The best shape of cluster for the Hubbard model on the kagome lattice at n = 1

Spin-½ electrons move on an infinite two-dimensional lattice with sites A, B and C in each cell. Each cell's bonds, with the far end's cell offset in brackets, are A–B, A–C, B–C, B–A(1,0), C–A(0,1), B–C(1,−1). Each site has four bonds.

  H = −Σ_bonds t T_ij + Σ_sites U d_i,

with T_ij = Σ_σ (c†_iσ c_jσ + h.c.), n_i = n_i↑ + n_i↓ and d_i = n_i↑ n_i↓. Here t = 1 and U = 1. There is n = 1 electron per site, and e is the ground-state energy per site.

Which of these clusters of six sites gives the highest lower bound on e? Sites are named by position, so B10 is site B of cell (1,0).
  (a) A00 B00 A01 B01 A10 C10
  (b) A01 B01 B10 C10 A11 C11
  (c) A00 B00 C00 A01 B01 C10
  (d) A00 B00 C00 A01 B01 A10
  (e) B00 C00 A01 B01 A10 C10
  (f) A00 B00 C00 A01 B01 C01
  (g) A01 B01 C01 A02 C10 A11

Bounds are rounded outwards (lower ones down, upper ones up), and a tiny safety margin can shift even round values. Gaps come from the printed numbers.

Averaging a ground state over the lattice's symmetries keeps its energy and gives equivalent terms equal means. All sites are equivalent. So if a cluster operator h has the same total coefficient, for each type of term, as one cell of H − μ Σ n_i, then 3e − 3μ = ⟨h⟩, which is at least the lowest level λ of h over all sectors of particle number and Sᶻ. Each bound has its own best μ, and a cluster's means refer to a mixture of the lowest states of h with the right density. A cell has six bonds, so with the sites numbered as listed, equal weights are:
cluster | bonds | shape | weight of a bond | of a site
(a) | 12 25 34 46 56 | path | 6/5 | 1/2
(b) | 12 24 25 34 45 56 | triangle, three dangling sites | 1 | 1/2
(c) | 12 13 23 34 45 56 | triangle, three dangling sites | 1 | 1/2
(d) | 12 13 23 26 34 45 | triangle, three dangling sites | 1 | 1/2
(e) | 12 15 23 34 46 56 | 6-ring | 1 | 1/2
(f) | 12 13 23 34 45 46 56 | two triangles | 6/7 | 1/2
(g) | 12 13 23 25 26 34 56 | two triangles, one dangling site | 6/7 | 1/2

Upper bounds come from trial states. Uncorrelated sites, filled at random so as to minimize just the on-site terms, have energy 0. A Hartree–Fock state with no appreciable local spins and about equal densities on all sites gives e ≤ −1.4786. Separate strips holding 8/9 of the bonds, in matrix-product states of bond dimension 50, give e ≤ −1.3076. A gap is the distance from a lower bound to −1.4786, relative to the energy 1.4786 gained over the uncorrelated sites.

Each bound is at its best μ. N lists the particle numbers in one optimal mixture, with uncertified probabilities.
cluster | equal weights | optimized weights | gap | N | seconds
(a) | −2.5550 | −2.4251 | 64% | 6 | 0.3
(b) | −2.1945 | −1.7822 | 21% | 6 | 0.3
(c) | −2.2629 | −1.7845 | 21% | 5 (0.12), 6 (0.76), 7 (0.12) | 0.9
(d) | −2.2223 | −1.7833 | 21% | 5 (0.12), 6 (0.76), 7 (0.12) | 1
(e) | −2.4251 | −2.4251 | 64% | 6 | 0.1
(f) | −1.8912 | −1.7364 | 17% | 6 | 0.3
(g) | −2.0288 | −1.7644 | 19% | 6 | 0.7

Cluster (f) is best either way. Reweighting helps (c) most, by 0.4784.

The weights of (g), at μ = 1.01, round to
  h = −1.47 T_12 − 0.44 T_13 − 1.49 T_23 − 2.41(T_25 + T_26)/2 − 0.05 T_34 − 0.14 T_56 + 0.26 d_1 + 2.17 d_2 + 0.33 d_3 + 0.01 d_4 + 0.23(d_5 + d_6)/2 − 0.49 n_1 − 1.63 n_2 − 0.55 n_3 + 0.01 n_4 − 0.37(n_5 + n_6)/2.
With 0, 1, 2, … electrons the lowest levels are about 0.00, −3.92, −7.24, −7.79, −8.308, −8.322, −8.324, −8.325, −8.27, −8.19, −8.01, −5.84, −3.06. The proved minimum gives e ≥ [−8.3247 + 1.01 × 3]/3 = −1.7649. A separate certificate, not shown, has less rounded coefficients, and its own minimum over all particle numbers gives −1.7644.

For (f), at μ = 1.66, h is the sum over rows of the coefficient times the average of the operators.
operators | equal share | mean at equal shares (uncertified) | optimized coefficient, rounded
T_ij, total −6:
  T_12, T_56 | 2/7 | 1.78 | −1.27
  T_13, T_23, T_45, T_46 | 4/7 | 0.57 | −3.89
  T_34 | 1/7 | 1.59 | −0.84
d_i, total 3:
  d_1, d_2, d_5, d_6 | 2/3 | 0.17 | 0.66
  d_3, d_4 | 1/3 | 0.34 | 2.34
n_i, total −4.98:
  n_1, n_2, n_5, n_6 | 2/3 | 0.90 | −2.76
  n_3, n_4 | 1/3 | 1.20 | −2.22
The levels are about 0.00, −3.05, −5.92, −8.07, −10.177, −10.187, −10.191, −10.191, −10.09, −9.99, −9.83, −8.55, −6.96. The proved minimum gives e ≥ [−10.1913 + 1.66 × 3]/3 = −1.7371. A separate certificate with less rounded coefficients gives −1.7364. Equal weights let ⟨T_12⟩ exceed ⟨T_13⟩ by 1.21, and the optimum brings both to about 0.97.

The gap 0.2578 of (f) splits among the terms of H by the difference of their uncertified means:
term | coefficient per site | mean in the bound | in the best trial state | part of the gap
T_ij | −2 | 0.9729 | 0.8643 | 0.217
d_i | 1 | 0.2094 | 0.2500 | 0.041

Two shapes can share H, each adding its own λ. Pairing (f) with (a), (b), (c), (d), (e) or (g) gains nothing at this precision.

Result: −1.7364 ≤ e ≤ −1.4786, a gap of 17%. The lower bound comes from the separate certificate for cluster (f).

With U set to zero, the optimized bounds become (a) −2.6667, (b) −2.0001, (c) −2.0001, (d) −2.0001, (e) −2.6667, (f) −1.9562 and (g) −2.0001, so the lead is unchanged.